Heat-bath dynamics of a lattice gas with excluded distances

Each site of an infinite chain is empty (0) or holds a particle (1). There may be no pair of particles at distance 3. A configuration's weight has a factor 1/3 for each particle, 2 for each pair of particles at distance 1 and 1/2 for each pair of particles at distance 2. At rate 1 each site is redrawn given all the others. Bound the generator's gap Δ in equilibrium.

All bounds are rounded outwards (lower ones down, upper ones up), and net rates are rounded down. The percentage width comes from the printed bounds, as does the percentage after “at least”, which is rounded down.

Minus the generator is H = Σhᵢ, with projectors hᵢ = 1 − (conditional average over site i). In each context, with a dot for that site, the odds of 0:1 are
3:1 in 000·000 000·110 011·000
6:1 in 000·010 010·000
3:2 in 000·100 001·000
3:4 in 001·100
12:1 in 010·010
Elsewhere its value is forced.
The moves connect all fillings of 4 or more sites, so only constants are invariant.

Path coupling gives Δ ≥ κ if a one-site difference between two copies always heals faster, by κ, than it spreads. It spreads to a neighbour at the difference of that neighbour's two flip rates. The worst contexts, one for each net rate:
context | healing rate | spreading rates at offsets −3,−2,−1,1,2,3 | net
000000·000000 | 1 | 1/4, 3/28, 3/20, 3/20, 3/28, 1/4 | −1/70
000000·010000 | 1 | 1/4, 3/28, 0, 6/35, 3/28, 2/5 | −1/28
001000·010100 | 1 | 2/5, 6/91, 0, 0, 6/91, 4/7 | −47/455
000010·000100 | 1 | 2/5, 3/28, 6/35, 0, 6/91, 2/5 | −0.145
001010·010100 | 1 | 4/7, 6/91, 0, 0, 6/91, 4/7 | −25/91
So it fails.

H² is H plus anticommutators, and only nearby ones can be negative. They obey {hᵢ,hⱼ} ≥ −c(hᵢ + hⱼ), with c the largest canonical correlation below 1 between the two sites, given the rest. The leading cases at each distance, one for each nonzero value:
context | joint weights | c²
000··000 | [[9,3], [3,2]] | 9²/(12·5·12·5) = 9/400
000··100 | [[18,12], [3,4]] | 36²/(30·7·21·16) = 9/490
000·0·000 | [[18,6], [6,1]] | 18²/(24·7·24·7) = 9/784
000·0·010 | [[36,6], [12,1]] | 36²/(42·13·48·7) = 9/1274
000·1·000 | [[9,6], [6,2]] | 18²/(15·8·15·8) = 9/400
010·0·010 | [[72,12], [12,1]] | 72²/(84·13·84·13) = 36/8281
000·00·000 | [[3,1], [1,0]] | 1²/(4·1·4·1) = 1/16
000·00·100 | [[3,2], [1,0]] | 2²/(5·1·4·2) = 1/10
000·01·000 | [[6,4], [1,0]] | 4²/(10·1·7·4) = 2/35
000·01·100 | [[6,8], [1,0]] | 8²/(14·1·7·8) = 4/49
001·00·100 | [[3,2], [2,0]] | 4²/(5·2·5·2) = 4/25
So c ≤ 0.15, 0.15 and 2/5 at distances 1, 2 and 3: H² ≥ (1 − 2Σc)H has coefficient −2/5 and fails.

The transfer matrix on 000, 001, 010, 011, 100, 101, 110, 111 is [[6,2,0,0,0,0,0,0], [0,0,6,4,0,0,0,0], [0,0,0,0,6,1,0,0], [0,0,0,0,0,0,6,2], [6,0,0,0,0,0,0,0], [0,0,6,0,0,0,0,0], [0,0,0,0,6,0,0,0], [0,0,0,0,0,0,6,0]]/6. From 162x⁸ − 162x⁷ − 27x⁶ + 27x⁵ − 54x⁴ − 36x³ − 12x² + 6x + 2 = 0 its top eigenvalue is 1.281, with left vector (1, 0.2603, 0.2262, 0.1355, 0.2807, 0.02944, 0.1333, 0.03526) and right (1, 0.8422, 0.6786, 0.5999, 0.7808, 0.5299, 0.6097, 0.4760). Unrounded, these give P(0000) = 0.437, P(0001) = 0.123, P(0010) = 0.0772, P(0011) = 0.0455, P(0100) = 0.0772, P(0101) = 0.00873, P(0110) = 0.0361, P(0111) = 0.00939, P(1000) = 0.123, P(1010) = 0.00873, P(1100) = 0.0455, P(1110) = 0.00939, which add up to 1 before rounding.

Upper bounds. A test function Σₓe^(ikx)uₓ gives Δ ≤ f/S, its Dirichlet form over its variance, per site. Below, [w] is 1 where the string w occurs and 0 elsewhere. For u = [0] at k = π/3, f sums probability × rate × |change|² over one direction of each move that contributes: (1→0)11 0.00939 × 3/4 × 1; 0(1→0)10 0.0361 × 3/5 × 1; 00(1→0)00 0.0693 × 3/4 × 1; 00(1→0)01 0.00784 × 6/7 × 1; 10(1→0)00 0.00784 × 6/7 × 1; 10(1→0)01 0.000887 × 12/13 × 1; 1(1→0)1 0.00939 × 3/7 × 1; 01(1→0)0 0.0361 × 3/5 × 1; 11(1→0) 0.00939 × 3/4 × 1. S is the Fourier sum of the covariances at all distances, and both come from unrounded values. The best few distinct bounds from each length of string, with k the best multiple of π/2 or π/3 for each u:
u | mean | covariance at distance 0, 1, … | k | S | f | Δ ≤
[0] | 0.814 | 0.152, 0.0202, −0.0166 | π/3 | 0.2992 | 0.1277 | 0.427
[00] | 0.682 | 0.217, 0.0941, −0.0286 | π/3 | 0.535 | 0.256 | 0.479
[01] | 0.131 | 0.114, −0.0173, −0.00854 | π/3 | 0.1558 | 0.09900 | 0.636
[000] | 0.560 | 0.246, 0.124, 0.0280 | π/3 | 0.5131 | 0.3066 | 0.598
[001] | 0.123 | 0.108, −0.0150, −0.0150 | π/3 | 0.155 | 0.102 | 0.659
[0001] | 0.123 | 0.108, −0.0150, −0.0150, −0.0150 | π/3 | 0.155 | 0.102 | 0.659
Optimizing u on 4, 5, 6, 7, 9 sites (4, 6, 9, 18, 50 parameters, 0.09 s) gives Δ ≤ 0.426, 0.426, 0.424, 0.4199, 0.4198 at k = π/3.

Lower bounds. Let εₘ be the least nonzero level of m consecutive terms with the worst fixed boundary. Terms more than 3 apart commute, so their products are ≥ 0, and ‖h‖ ≤ 1. Squaring the block and adding its translates, as Knabe did, then gives Δ ≥ (mεₘ − 3²)/(m − 3), which no length below makes positive. A semidefinite program also finds a γ for which H² − γH splits into positive m-term pieces and positive distant products, so Δ ≥ γ.
m | largest matrix | εₘ ≥ | that boundary | unknowns in the program | γ | seconds
4 | 12 | 3/5 | 001…100 | 109 | 0.302 | 0.3
5 | 18 | 0.5736 | 000…100 | 341 | 0.309 | 0.3
6 | 27 | 0.5709 | 000…000 | 974 | 0.331 | 0.8
7 | 45 | 0.5311 | 000…000 | 2660 | 0.409 | 7
8 | 75 | 0.5112 | 000…000 | 7198 | 0.4115 | 72
9 | 125 | 0.5112 | 000…001 | – | not run | 0.1

So 0.4115 ≤ Δ ≤ 0.4198, a width of 2.0% of the upper bound. The level ε₉ exceeds Δ by at least 21%.